Stretching zero-point energy of bromostannane

Consider the 4 bonds of bromostannane (SMILES [Br][SnH3]), leaving out all other motion: 1 is Sn–Br (2.526 Å, a = 1.29 Å⁻¹); 2, 3 and 4 are Sn–H (1.714 Å, a = 1.33 Å⁻¹). With Δrᵢ a bond's extension and aᵢ its Morse parameter, let xᵢ = aᵢΔrᵢ ∈ ℝ, pᵢ = −i∂/∂xᵢ and yᵢ = 1 − exp(−xᵢ). Wilson's kinetic matrix and B3LYP/def2-SVP force constants, rounded and without couplings under 0.4%, give symmetric matrices g and f. In cm⁻¹, H = p·gp + y·fy, with

p·gp = 0.589p₁² + 29.8(p₂² + p₃² + p₄²) − 0.14(p₁p₂ + p₁p₃ + p₁p₄),
y·fy = 27400y₁² + 31000(y₂² + y₃² + y₄²) + 640(y₁y₂ + y₁y₃ + y₁y₄).

Bound its lowest eigenvalue E. All claims are about this model, not about experiment.

Bounds, including any figure marked "at least", are rounded outwards (lower ones down, upper ones up); within lower bounds, ε and d·η/2 are rounded up, and the bonds' energies down, while the full N is shrunk slightly. The percentages below come from the printed numbers.

Uncoupled, each bond would be a Morse oscillator with energy √(gᵢᵢfᵢᵢ) − gᵢᵢ/4, in all 126.89054 + 3·953.69515 = 2987.97599. Since |2gᵢⱼpᵢpⱼ| ≤ ε(gᵢᵢpᵢ² + gⱼⱼpⱼ²) for ε = |gᵢⱼ|/√(gᵢᵢgⱼⱼ), and likewise for f, paying for the cross terms leaves the shares (0.949, 0.983, 0.983, 0.983) of the gᵢᵢ and (0.967, 0.989, 0.989, 0.989) of the fᵢᵢ. So E ≥ 121.55 + 3·940.36 = 2942.63, and with one quantum in bond 1 the next level is at least 3184.91.

Completing a square with any vector field F(x) gives p·gp ≥ div F − F·g⁻¹F. Take F = N(y − η) for a matrix N with diagonal d, so that div F = Σdᵢ(1 − yᵢ), and put η = f⁻¹d/2. What remains is a quadratic form, and

E ≥ tr N − d·η/2 whenever f − Nᵀg⁻¹N ⪰ 0.

For N = diag(124, 959.8, 959.8, 959.8) that matrix has the pivots 1270, 59.2, 46.4, 11.3, and E ≥ 3003.4 − 22.37. The choice N = √(gf) makes the matrix vanish. Its trace is half the sum of the harmonic frequencies 253.9, 1922.2, 1922.3, 1922.3, which before their rounding is at least 3010.34419. It has d = (126.92, 961.14, 961.14, 961.14) and η = (0.00177, 0.0155, 0.0155, 0.0155), whose unrounded values give d·η/2 ≤ 22.43593. A rounded version that passes the test exactly is N = [126.92, −1.82, −1.82, −1.82; 7, 961.13, −0.01, −0.01; 7, −0.01, 961.13, −0.01; 7, −0.01, −0.01, 961.13], which gives 2987.874.

From above, take the product of exp(−bᵢ(1 − mᵢ)xᵢ + bᵢyᵢ), with b = (215.7, 32.25, 32.25, 32.25) and means ⟨y⟩ = m = (0.00178, 0.0155, 0.0155, 0.0155). Its energy is 1482.641 (kinetic) + 1482.913 (variances) + 22.483 (m·fm). Ritz's method multiplies it by polynomials in y. Each distance below is to the best opposite bound, 2987.908412 or 2987.908414, relative to the anharmonic correction 22.43593.

method | bound | distance | time
N diagonal | ≥ 2981.03 | 31% | 20 ms
N full (16 entries) | ≥ 2987.90826 | 0.00069% | 7 ms
degree 0 (1 function) | ≤ 2988.04 | 0.59% | 20 ms
degree 2 (15 functions) | ≤ 2987.9101 | 0.0075% | 20 ms
degree 4 (70 functions) | ≤ 2987.908416 | 1.8×10⁻⁵% | 30 ms
degree 6 (210 functions) | ≤ 2987.908414 | 8.9×10⁻⁶% | 60 ms

Temple's inequality, with the variance 9.477×10⁻⁵ at degree 6 and the next level's bound 3184.91, gives E ≥ 2987.908412. That beats the full N. So 2987.908412 ≤ E ≤ 2987.908414 for bromostannane, and the uncoupled value is too high by at least 0.067.

Forcing some entries of N to zero, and maximizing its trace again, shows what the 2 kinds of pair with the largest |NᵢⱼNⱼᵢ| are worth; the loss is the fall in the lower bound. Couplings are relative to the geometric mean of the diagonal, and the correlation of the y's is the Ritz state's.

pairs | bonds | in g | in f | correlation | loss
(1,2) (1,3) (1,4) | Sn–Br, Sn–H | −0.017 | 0.011 | −0.009 | 3.6
(2,3) (2,4) (3,4) | Sn–H, Sn–H | 0 | 0 | 3×10⁻⁵ | <0.3

For other masses, recalculate the full N, and the Ritz value at degree 6 with b and m adapted to the new g. A deuteron on bond 2 makes g₂₂ = 15.02 and 2712.7957 ≤ E ≤ 2712.7960.

Gaps and ratios use the printed bounds unless stated. Intermediate decimals and uncertified values are each rounded from full precision. The final lower bound is from Temple's inequality. The rounded N that is printed proves less.